Raising a 2-RDM bound without knowing the answer: 9 electrons in 6 orbitals of OF at 1.45 Å

OF, with its nuclei 1.45 Å apart along z. We keep 9 electrons in 6 delocalized ROHF/cc-pVTZ orbitals of the doublet, named by their main parts, and freeze the other 8. Filled in the mean field: 1 = σ(O–F) + s(O), 2 = σ(O–F) − s(O), 3 = px(F) + px(O), 4 = px(F) − px(O). Half filled: 5 = py(O). Empty: 6 = σ*(O–F).

H = Σ h_pq E_pq + ½ Σ (pq|rs)(E_pq E_rs − δ_qr E_ps), where E_pq = a_p†a_q + b_p†b_q, and a and b annihilate up and down electrons. Our bounds are for this finite model, defined by these rounded integrals, with h_pq = h_qp, (pq|rs) = (qp|rs) = (rs|pq) and all others zero. All energies are in millihartree.
h11 = −6072, h22 = −5359, h33 = −4830, h44 = −5057, h55 = −5349, h66 = −5090, h12 = −93, h16 = −367, h26 = −181, h34 = 352
(11|11) = 753, (11|22) = 623, (11|33) = 508, (11|44) = 649, (11|55) = 746, (11|66) = 663, (22|22) = 662, (22|33) = 570, (22|44) = 579, (22|55) = 586, (22|66) = 657, (33|33) = 661, (33|44) = 557, (33|55) = 461, (33|66) = 593, (44|44) = 641, (44|55) = 632, (44|66) = 608, (55|55) = 825, (55|66) = 620, (66|66) = 711
(12|12) = 146, (13|13) = 50, (14|14) = 98, (15|15) = 137, (16|16) = 111, (23|23) = 32, (24|24) = 34, (25|25) = 36, (26|26) = 215, (34|34) = 221, (35|35) = 12, (36|36) = 26, (45|45) = 30, (46|46) = 30, (56|56) = 32
(11|12) = −30, (11|16) = 104, (11|26) = 112, (11|34) = −150, (22|12) = 27, (22|16) = −10, (22|26) = −22, (22|34) = −2, (33|12) = 90, (33|16) = −7, (33|26) = −121, (33|34) = 125, (44|12) = −25, (44|16) = 51, (44|26) = 42, (44|34) = −74, (55|12) = −88, (55|16) = 97, (55|26) = 147, (55|34) = −174, (66|12) = 55, (66|16) = 48, (66|26) = −19, (66|34) = −7
(12|16) = 23, (12|26) = −133, (12|34) = 110, (13|14) = −62, (13|23) = 5, (13|24) = 29, (13|36) = 2, (13|46) = −22, (14|23) = 19, (14|24) = −36, (14|36) = −18, (14|46) = 18, (15|25) = −48, (15|56) = 31, (16|26) = 58, (16|34) = −73, (23|24) = −2, (23|36) = −15, (23|46) = −19, (24|36) = −14, (24|46) = −1, (25|56) = 9, (26|34) = −176, (35|45) = −17, (36|46) = −2

We want a good lower bound on the energy E of the lowest doublet, and will compare with a trial state only at the end. The variational 2-RDM (two-electron reduced density matrix) lower bound, or bootstrap, is a semidefinite program. Its unknowns are the one- and two-body moments (expectation values), and it minimizes ⟨H⟩ under conditions that the true state meets. The moments that it finds, the minimizer, need not be those of any state. They can be taken real, and averaged over spin rotations and the changes of orbitals' signs that leave H unchanged. For an open shell, averaging over rotations makes the program smaller but the bound weaker. We start with the sum rules ⟨N⟩ = 9, ⟨E_pq N⟩ = 9⟨E_pq⟩ and ⟨S²⟩ = ¾, and with ⟨O†O⟩ ≥ 0 for every O that removes two electrons (the P condition), adds two (Q) or moves one (G). At each step we try further conditions, going on to larger ones, up to a limit, if none gains much. We shortlist them by their results, and from that list keep the cheapest that gains at least nine tenths as much as the best.

For orbital 1, say, α1 = a1†a1, β1 = b1†b1, α1′ = 1 − α1, n1 = E11, m1 = 2 − n1, q1 = n1 − 1, S1 is its spin, and z1, s1 and d1 project on zero, single and double occupation. Numbers are computed in floating point unless they are called proved. Proved bounds are rounded outwards. Unproved energies and gains can be off by 1 in their last digit, as we round them so that they add up. Working uses the printed numbers, an expectation value given without working uses the unrounded moments, and a 0 may be a small number rounded.

Step 1. P, Q and G give −27909.706. We show a few of the moments, rounded, in units of 10⁻⁴.
moment | meaning | minimizer
q5 | excess electrons in py(O) | 6983
m4 | holes in orbital 4 | 6309
n6 | electrons in σ*(O–F) | 917
m4q5 | holes in orbital 4 times excess electrons in py(O) | 6309
m2n6 | holes in orbital 2 times electrons in σ*(O–F) | 1463
m3q5 | holes in orbital 3 times excess electrons in py(O) | 732
S2·S4 | spin correlation of orbital 2 and orbital 4 | 90
S4·S6 | spin correlation of orbital 4 and σ*(O–F) | −44
S2·S3 | spin correlation of orbital 2 and orbital 3 | −37
E62² | a pair from orbital 2 to σ*(O–F) | −3417
E43 | an electron from orbital 3 to orbital 4 | 2009
E65² | a pair from py(O) to σ*(O–F) | −1156

Erdahl's T1 condition is ⟨O†O + OO†⟩ ≥ 0 for any sum O of products of three annihilators. The three-body terms cancel. T2 is like T1, but for products of a creator followed by two annihilators. The negative eigenvalues of the whole T1 matrix, over spin orbitals, add up to −422 in those units, with most weight on products of the orbitals 246 (28%), 266 (22%), 226 (16%) and 366 (9%). Those of T2 add up to −2797, led by 6†26 (11%), 4†26 (9%), 2†24 (7%) and 5†26 (6%).

To find the numbered tests, we scan thousands of simple inequalities at the minimizer, and pick a few that it breaks, favouring short ones with a large estimated gain.

(1) X = β5 + β6 − α3′ − β4′ − α6 takes integer values, so X(X − 1) ≥ 0.
⟨½X(X − 1)⟩ = ⟨α3′ + β4′ + α6 + α3′β4′ − α3′β5 + α3′α6 − α3′β6 − β4′β5 + β4′α6 − β4′β6 − β5α6 + β5β6 − α6β6⟩ = 375 + 3155 + 458 + 1 − 372 + 62 − 75 − 3155 + 127 − 157 − 408 + 394 − 440 = −35, which is impossible.

(2) The spin of orbital 4 can couple to orbital 2 only while that holds one electron, and S2·S4 is −¾ in a singlet and ¼ in a triplet. So S2·S4 ≤ ¼ s2.
⟨¼ s2 − S2·S4⟩ = ¼(132) − 90 = −57, which is impossible.

T2′ extends T2 by letting each of its two squares add its own single annihilators, on any of the same orbitals, to O. Braces limit O to some orbitals. Three sets in braces give the orbitals for each of O's three factors. Doublet or quartet limits O to that spin. We can ask that a few orbitals have a positive reduced density matrix, with only the electron numbers and spins that the other orbitals can complete. Its higher moments are new unknowns, shared with any other condition on those orbitals.
A condition's cost is its number of Lagrange multipliers: one for an equation or inequality, and r(r + 1)/2 for each spin block with r rows, which makes 2034 for P, Q and G. Its least eigenvalue is that of its matrix at the current minimizer, in the moments' units, with a row for each distinct product of operators. Its gain is the rise in the bound when we add it and solve again. A density matrix has a row for each allowed state. Higher moments are chosen to make the least eigenvalue as large as possible, even where kept conditions share them.
To search for good orbitals for a type of condition, we estimate the gains of many choices, solve with up to three of the most promising, and list the best. Other candidates may just take the orbitals of a numbered test. In all we solve with 17 conditions, and list 10.
condition | cost | least eigenvalue | gain
(1) alone | 1 | – | 0.116
(2) alone | 1 | – | 0.107
density matrix of {2,4} | 14 | −28 | 0.150
T1 on {4}{2,6}{1,2,6} | 42 | −59 | 0.127
T2 on {4}†{2,6}{1,2,6} | 42 | −95 | 0.291
quartet T1 on {1,2,3,4,5} | 55 | 4823 | 0.000
T2′ on {2,4} | 81 | −57 | 0.054
T1 on {1,2,5,6} | 220 | −29 | 0.281
quartet T2 on {3,4,6}†{1,3,4,6}{2,3,4,6} | 465 | −46 | 0.481
T1 on {2,6}{3,4,6}{1,2,3,4} | 480 | −68 | 0.371
We keep quartet T2 on {3,4,6}†{1,3,4,6}{2,3,4,6}, and the bound rises to −27909.225.

Step 2. From here on we mostly pick moments that have changed a lot, or that a test below depends on.
moment | meaning | last minimizer | minimizer
q5 | excess electrons in py(O) | 6983 | 6058
s5 | py(O) singly occupied | 2947 | 3884
m2q5 | holes in orbital 2 times excess electrons in py(O) | 629 | 570
S4·S6 | spin correlation of orbital 4 and σ*(O–F) | −44 | −18
E21 | an electron from orbital 1 to orbital 2 | −205 | −207

The negative eigenvalues of T1 add up to −349, led by 266 (29%), 246 (23%), 226 (14%) and 166 (9%). Those of T2 add up to −2226, led by 5†26 (10%), 4†26 (10%), 6†26 (9%) and 2†24 (8%).

(3) While orbital 4 holds one electron, the other orbitals have spin 0 or 1, to make ½ in all. Then S4·S = ½(S² + S4² − (S − S4)²) is ¾ or −¼. So S4·S ≤ ¾ s4.
⟨S4·S⟩ = ⟨¾ s4 + S1·S4 + S2·S4 + S3·S4 + S4·S5 + S4·S6⟩ = ¾(5479) + (−6) + 84 + (−1) + 1 + (−18) ≈ 4169
⟨¾ s4 − S4·S⟩ = ¾(5479) − 4169 ≈ −60, which is impossible.

(4) This tests the amplitude for moving a pair from py(O) to σ*(O–F) with the T2 operators u = b5†a2a6 and v = b6†a2a5, writing (u,v) for ⟨u†v + vu†⟩.
(u,u) = ⟨α2β5′α6 + α2′β5α6′⟩ = ⟨α6 + α2′β5 − α2′α6 − β5α6⟩ = 470 + 312 − 370 − 418 = −6, which is already impossible
(v,v) = ⟨α2α5β6′ + α2′α5′β6⟩ = ⟨α5 − α2′α5 + α2′β6 − α5β6⟩ = 8029 − 343 + 359 − 418 = 7627
(u,v) = ⟨−a6†b6†b5a5⟩ = 512
For O = 15u − v, (O,O) = 225(−6) + 7627 − 30(512) = −9083, which is impossible.

(5) X = m3 + m4 − q5, or 5 less the electrons in orbitals 3, 4 and 5, takes integer values, so X² ≥ X.
⟨X⟩ = ⟨m3 + m4 − q5⟩ = 653 + 5512 − 6058 = 107
⟨X²⟩ = ⟨1 + m3 + m4 + 2 z3 + 2 z4 − s5 + 2 m3m4 − 2 m3q5 − 2 m4q5⟩ = 10000 + 653 + 5512 + 2(6) + 2(17) − 3884 + 2(2) − 2(634) − 2(5510) = 43
⟨½X(X − 1)⟩ = ½(43) − ½(107) = −32, which is impossible.

A triangle inequality says that the probabilities of an occupation pattern on three spin orbitals and of its opposite have a nonnegative sum.
We solve with 16 conditions, and list 11.
condition | cost | least eigenvalue | gain
(4) alone | 1 | – | 0.184
(5) alone | 1 | – | 0.174
(3) alone | 1 | – | 0.091
(3) for every choice of orbitals | 6 | – | 0.091
(5) for every choice of orbitals | 20 | – | 0.174
(4) for every choice of orbitals | 120 | – | 0.184
quartet T1 | 210 | 9.4 | 0.000
T1 on {6}{2,4,5}{1,2,3,4,5} | 276 | −34 | 0.236
all triangle inequalities | 440 | −5.7 | 0.009
T2′ on {2,4,6} | 606 | −93 | 0.386
T2 on {1,2,3,4}†{1,2,6}{1,2,6} | 744 | −92 | 0.430
We keep T2 on {1,2,3,4}†{1,2,6}{1,2,6}, and the bound rises to −27908.795.

Step 3.
moment | meaning | last minimizer | minimizer
d6 | σ*(O–F) doubly occupied | 422 | 434
q5 | excess electrons in py(O) | 6058 | 4974
s5 | py(O) singly occupied | 3884 | 4974
E62 | an electron from orbital 2 to σ*(O–F) | −16 | 15
E64² | a pair from orbital 4 to σ*(O–F) | −681 | −901

The negative eigenvalues of T1 add up to −242, led by 266 (37%), 226 (17%), 366 (13%) and 166 (12%). Those of T2 add up to −1608, led by 5†26 (15%), 6†26 (13%), 2†26 (7%) and 6†56 (6%).

(6) This tests the amplitude for moving a pair from py(O) to σ*(O–F) with the T1 operators u = a2a6b6, v = a1a6b6, w = a2a4b4 and x = a2a5b5.
(u,u) = ⟨α2α6β6 + α2′α6′β6′⟩ = ⟨α2′ − α2′α6 − α2′β6 + α6β6⟩ = 81
(v,v) = ⟨α1α6β6 + α1′α6′β6′⟩ = ⟨α1′ − α1′α6 − α1′β6 + α6β6⟩ = 391
(w,w) = ⟨α2α4β4 + α2′α4′β4′⟩ = ⟨1 − α2′ − α4′ − β4′ + α2′α4′ + α2′β4′ + α4′β4′⟩ = 5258
(x,x) = ⟨α2α5β5 + α2′α5′β5′⟩ = ⟨α2′ − α2′α5 − α2′β5 + α5β5⟩ = 4832
(u,v) = ⟨−a2†a1 + a2†a1α6 + a2†a1β6⟩ = −100
(u,w) = ⟨a6†b6†b4a4⟩ = −450
(u,x) = ⟨a6†b6†b5a5⟩ = −493
(v,w) = 0
(v,x) = 0
(w,x) = ⟨a5†b5†b4a4⟩ = 25
For O = 13u + 3v + w + x, (O,O) = 169(81) + 9(391) + 5258 + 4832 + 78(−100) + 26(−450) + 26(−493) + 6(0) + 6(0) + 2(25) = −4970, which is impossible.

(7) This tests the amplitude for moving an electron from orbital 2 to σ*(O–F) with the T2 operators u = b6†a2a6, v = b6†a1a6, w = b5†a5a6 and x = b4†a4a6.
(u,u) = ⟨α2α6β6′ + α2′α6′β6⟩ = ⟨α6 − α2′α6 + α2′β6 − α6β6⟩ = 21
(v,v) = ⟨α1α6β6′ + α1′α6′β6⟩ = ⟨α6 − α1′α6 + α1′β6 − α6β6⟩ = 33
(w,w) = ⟨α5β5′α6 + α5′β5α6′⟩ = ⟨β5 − α5β5 + α5α6 − β5α6⟩ = 2485
(x,x) = ⟨α4β4′α6 + α4′β4α6′⟩ = ⟨α4′ − α4′β4′ − α4′α6 + β4′α6⟩ = 2226
(u,v) = ⟨a2†a1α6 − a2†a1β6⟩ = −2
(u,w) = ⟨−a5†b6†b5a2⟩ = 312
(u,x) = ⟨−a4†b6†b4a2⟩ = 125
(v,w) = ⟨−a5†b6†b5a1⟩ = 151
(v,x) = ⟨−a4†b6†b4a1⟩ = 102
(w,x) = ⟨−a4†b5†b4a5⟩ = 3
For O = 13u + 6v − 2w − x, (O,O) = 169(21) + 36(33) + 4(2485) + 2226 + 156(−2) − 52(312) − 26(125) − 24(151) − 12(102) + 4(3) = −7719, which is impossible.

We solve with 11 conditions, and list 8.
condition | cost | least eigenvalue | gain
(6) alone | 1 | – | 0.304
(7) alone | 1 | – | 0.330
T1 on {1,2}{4,5,6}{4,5,6} | 192 | −37 | 0.371
quartet T1 | 210 | 42 | 0.000
T2′ on {2,4,6} | 606 | −19 | 0.108
T2′ on {2,5,6} | 606 | −82 | 0.402
T1 on {1,2,4,5,6} | 875 | −49 | 0.634
T2 on {4,5,6}†{2,6}{1,2,4,5} | 1266 | −75 | 0.599
We keep T1 on {1,2,4,5,6}, and the bound rises to −27908.161.

Step 4.
moment | meaning | last minimizer | minimizer
q5 | excess electrons in py(O) | 4974 | 5508
s5 | py(O) singly occupied | 4974 | 4465
q5n6 | excess electrons in py(O) times electrons in σ*(O–F) | 418 | 481
E43 | an electron from orbital 3 to orbital 4 | 1413 | 1572
E62E43 | electrons from orbital 2 to σ*(O–F) and from orbital 3 to orbital 4 | 647 | 721

The negative eigenvalues of T1 add up to −89, led by 266 (45%), 226 (24%), 166 (14%) and 126 (9%). Those of T2 add up to −1400, led by 6†26 (13%), 5†26 (11%), 2†26 (8%) and 6†56 (7%).

(8) This tests the amplitude for moving an electron from orbital 2 to σ*(O–F) with the T2 operators u = a5†a2a6, v = b5†a2b2, w = b5†b1a2 and x = b6†a2b5.
(u,u) = ⟨α2α5′α6 + α2′α5α6′⟩ = ⟨α6 + α2′α5 − α2′α6 − α5α6⟩ = 24
(v,v) = ⟨α2β2β5′ + α2′β2′β5⟩ = ⟨1 − α2′ − β2′ − β5 + α2′β2′ + α2′β5 + β2′β5⟩ = 2368
(w,w) = ⟨β1α2β5′ + β1′α2′β5⟩ = ⟨1 − β1′ − α2′ − β5 + β1′α2′ + β1′β5 + α2′β5⟩ = 2164
(x,x) = ⟨α2β5β6′ + α2′β5′β6⟩ = ⟨β5 − α2′β5 + α2′β6 − β5β6⟩ = 7474
(u,v) = ⟨a6†b5†b2a5⟩ = −290
(u,w) = ⟨−a6†b5†b1a5⟩ = 138
(u,x) = ⟨a6†b6†b5a5⟩ = −353
(v,w) = ⟨−b2†b1 + b2†b1α2′ + b2†b1β5⟩ = −45
(v,x) = 0
(w,x) = 0
For O = 19u + 2v − w + x, (O,O) = 361(24) + 4(2368) + 2164 + 7474 + 76(−290) − 38(138) + 38(−353) − 4(−45) + 4(0) − 2(0) = −12744, which is impossible.

We solve with 11 conditions, and list 6.
condition | cost | least eigenvalue | gain
(8) with any coefficients | 10 | −35 | 0.194
T2′ on {1,2} | 81 | 1.5 | 0.000
quartet T1 | 210 | 43 | 0.000
T2 on {5,6}†{1,2}{2,5,6} | 308 | −55 | 0.249
T1 on {6}{1,2,3,4,5}{2,3,4,5,6} | 490 | −16 | 0.105
T2 on {1,2,5,6}†{2,6}{1,2,5} | 1200 | −67 | 0.376
We keep T2 on {1,2,5,6}†{2,6}{1,2,5}, and the bound rises to −27907.785.

Step 5.
moment | meaning | last minimizer | minimizer
m4 | holes in orbital 4 | 5021 | 6878
q5 | excess electrons in py(O) | 5508 | 7577
s5 | py(O) singly occupied | 4465 | 2388
E43 | an electron from orbital 3 to orbital 4 | 1572 | 2178
E62E43 | electrons from orbital 2 to σ*(O–F) and from orbital 3 to orbital 4 | 721 | 983

The negative eigenvalues of T1 add up to −110, led by 266 (40%), 366 (19%), 166 (15%) and 226 (11%). Those of T2 add up to −891, led by 6†26 (8%), 2†26 (8%), 4†26 (5%) and 2†36 (5%).

We solve with 12 conditions, and list 7.
condition | cost | least eigenvalue | gain
quartet T1 | 210 | 40 | 0.000
T1 on {1,2}{1,3,4,6}{2,3,4,6} | 573 | −8.3 | 0.008
density matrices of {1,2,4,6} and {2,3,4,6} | 594 | −5.0 | 1.522
T2′ on {2,4,6} | 606 | −7.3 | 0.010
all of T1 | 2695 | −31 | 0.257
T2′ on {3,4,5,6} | 2928 | −5.5 | 0.390
T2 on {1,2,3,6}†{1,2,4,6}{2,3,4,6} | 5098 | −28 | 0.518
We keep the density matrices of {1,2,4,6} and {2,3,4,6}, and the bound rises to −27906.263.

We stop here, at our limit of five steps.

How much is still missing? The bound has risen by 3.443, while the sum of T2's negative eigenvalues, in units of 10⁻⁴, has gone from −2797 to −221. But that sum can't see what T2 itself misses, so a small one doesn't mean a small gap. To know, we need an upper bound.
A configuration lists the number of electrons in each orbital. The upper bound comes from a trial state, here the lowest doublet eigenvector, at −27904.804. Its main configurations, with their weights rounded down, are 222120 86.4%, 221220 8.7%, 202122 2.1%, 211221 0.85%, 201222 0.71%, 212121 0.25%. So the gap was 4.902 and is now 1.459, with 70% of it closed.

These five additions cost 3878. Leaving out each addition in turn would lose 0.000, 0.000, 0.142, 0.298 and 1.522. So T2 on {1,2,3,4}†{1,2,6}{1,2,6}, for one, could now be dropped. For comparison, P, Q and G would leave 3.608 with all of T1 at a cost of 2695, or 0.127 with all of T2′ at a cost of 30201.

For the member of the multiplet with Sz = S, which S₊ annihilates, instead of the average over rotations, P, Q and G alone would cost 5772 and leave an energy gap of 1.131.

For the conditions that we kept, the Lagrange multipliers write H as a constant plus terms with nonnegative expectation values (a sum-of-squares certificate, too long to print). Rounding them and the trial state, checking in exact arithmetic and rounding the result outwards proves −27906.263 ≤ E ≤ −27904.804.
Evaluating the certificate in the trial state shows where the remaining gap is, rounded so as to add up: 0.324 in Q, 0.587 in G, 0.168 in T1 on {1,2,4,5,6}, 0.219 in T2 on {1,2,5,6}†{2,6}{1,2,5} and 0.161 in the density matrices of {1,2,4,6} and {2,3,4,6}. The other conditions have under 0.001 each.